A donor near a hard surface in a strong magnetic field

A unit charge sits at the origin, and the electron is kept to 0.5 < z by a hard wall, with no image forces. In effective atomic units the nonrelativistic electron has H = ½(p + A)² − 50 − 1/r, with A = 50(−y, x, 0), so B = 100, and the lowest Landau level is at 0. In the 3D continuum, enclose E, the second level with L_z = −1.

Bounds, including those on constants and percentages, are rounded outwards (lower ones down, upper ones up), as are the least and greatest depths; even an exact value may get a small safety margin. Gaps and percentages come from the printed numbers.

Since 1/r ≤ 1/z, one-dimensional hydrogen gives E ≥ −1/8.

The Landau level n costs 100n. Let Vₙ(z) be the attraction's element between levels 0 and n. A unit charge at the origin has V₀ = √50·[(1 − 2ζ²)g + 2ζ]/2, with ζ = √50·|z| and g = √π exp(ζ²) erfc ζ. That peaks at ½√(50π) ≤ 6.27, where (Vₙ/V₀)² = 1/8, 3/64 and 25/1024 for n = 1, 2, 3, and falls as 1/|z| − 0.02/|z|³. On n ≥ 1, a computed matrix norm gives 1/r ≤ 0.73n√B, so the attraction uses at most 0.73/√100 ≤ 0.074 of those levels' cost. Completing the square on them puts E between the second levels of the 1D wells V₀ and
  W = V₀ + Y/0.926,  Y = Σ Vₙχₙ over all n ≥ 1.
Freezing z gives χₙ = Vₙ/(100n), and Schur's test allows the smoothed χₙ = (100n + ½p_z²)⁻¹Vₙ, taken on the whole line. The table's Y is summed from unrounded Vₙ.
z | axial attraction | V₀ | V₁ | V₂ | frozen Y | smoothed Y
0.5 | 2.00 | 1.86 | 0.0837 | 0.0088 | 7.0e-5 | 8.6e-5
0.55 | 1.82 | 1.71 | 0.0658 | 0.0060 | 4.3e-5 | 5.2e-5
0.6 | 1.67 | 1.58 | 0.0526 | 0.0042 | 2.8e-5 | 3.2e-5
0.7 | 1.43 | 1.37 | 0.0349 | 0.0022 | 1.2e-5 | 1.4e-5
0.9 | 1.11 | 1.09 | 0.0175 | 7.0e-4 | 3.1e-6 | 3.3e-6
1.5 | 0.667 | 0.661 | 0.00403 | 6.3e-5 | 1.6e-7 | 1.7e-7
4.5 | 0.222 | 0.222 | 1.55e-4 | 2.8e-7 | 2.4e-10 | 2.4e-10

The nodes of u″ = −q²u, q² = 2(depth + ε), count the levels below ε. Take ε = −0.1055 with the frozen W's greatest depth in each step, and ε = −0.0677 with V₀'s least. Start from u(0.5) = 0, and carry q and u′/u unrounded.
z | greatest | q | final u′/u | least | q | final u′/u
0.5 to 1 | 1.87 | 1.88 | 1.37 | 0.979 | 1.35 | 1.69
1 to 1.3 | 0.983 | 1.32 | 0.570 | 0.76 | 1.18 | 0.820
1.3 to 1.7 | 0.763 | 1.15 | 0.00287 | 0.583 | 1.02 | 0.285
1.7 to 2 | 0.585 | 0.979 | −0.293 | 0.496 | 0.926 | 0.0192
2 to 2.5 | 0.499 | 0.887 | −0.848 | 0.398 | 0.813 | −0.327
2.5 to 3 | 0.4 | 0.767 | −2.09 | 0.332 | 0.727 | −0.729
3 to 5 | 0.334 | 0.676 | 0.398 (after a node) | 0.199 | 0.512 | 1.17 (after a node)
5 to 6.3 | 0.201 | 0.437 | 0.0750 | 0.158 | 0.425 | 0.337
6.3 to 7.2 | 0.16 | 0.330 | −0.0244 | 0.138 | 0.375 | 0.156
7.2 to 8.1 | 0.14 | 0.263 | −0.0896 | 0.123 | 0.333 | 0.0469
8.1 to 9.1 | 0.124 | 0.192 | −0.140 | 0.109 | 0.287 | −0.0363
9.1 to 10.1 | 0.111 | 0.105 | −0.175 | 0.0987 | 0.249 | −0.104
10.1 to 12 | 0.0991 | 0.113i | −0.226 | 0.0832 | 0.176 | −0.207
12 to 14 | 0.0835 | 0.210i | −0.248 | 0.0712 | 0.0837 | −0.380
Beyond 14 the depths 0.0715 and 0 add a node if u′/u < −0.261 and −0.368. With 1 and 2 nodes, −0.1055 ≤ E ≤ −0.0677.

With fine steps, and χ₁ to χ_N smoothed and used in the trial f(z)(|0⟩ + Σχₙ|n⟩):
N | lower | upper | gap/binding | seconds
0 | −0.083757 | −0.083744 | 0.016% | 0.1
1 | −0.083757 | −0.083744 | 0.016% | 0.1
Relative gaps use the electron's binding energy at the best upper bound, 0.083744. The adiabatic approximation, which keeps V₀ alone, has its level between −0.083757 and −0.083744. So the fine steps account for a gap of at most 0.016%, and that approximation misses at most 0.016% of the binding. The binding energy is overstated 1.49 times by 1/r ≤ 1/z.

The adiabatic state has ⟨V₀⟩ ≈ 0.147, ⟨z⟩ ≈ 9.0 and √⟨z²⟩ ≈ 9.61 (uncertified), and rms distance from the axis √(4/100) ≈ 0.200.

Varying L_z:
L_z | lower | upper
0 | −0.083957 | −0.083944
−1 | −0.083757 | −0.083744
−2 | −0.083563 | −0.083550
−3 | −0.083373 | −0.083360
−4 | −0.083187 | −0.083174
−5 | −0.083005 | −0.082993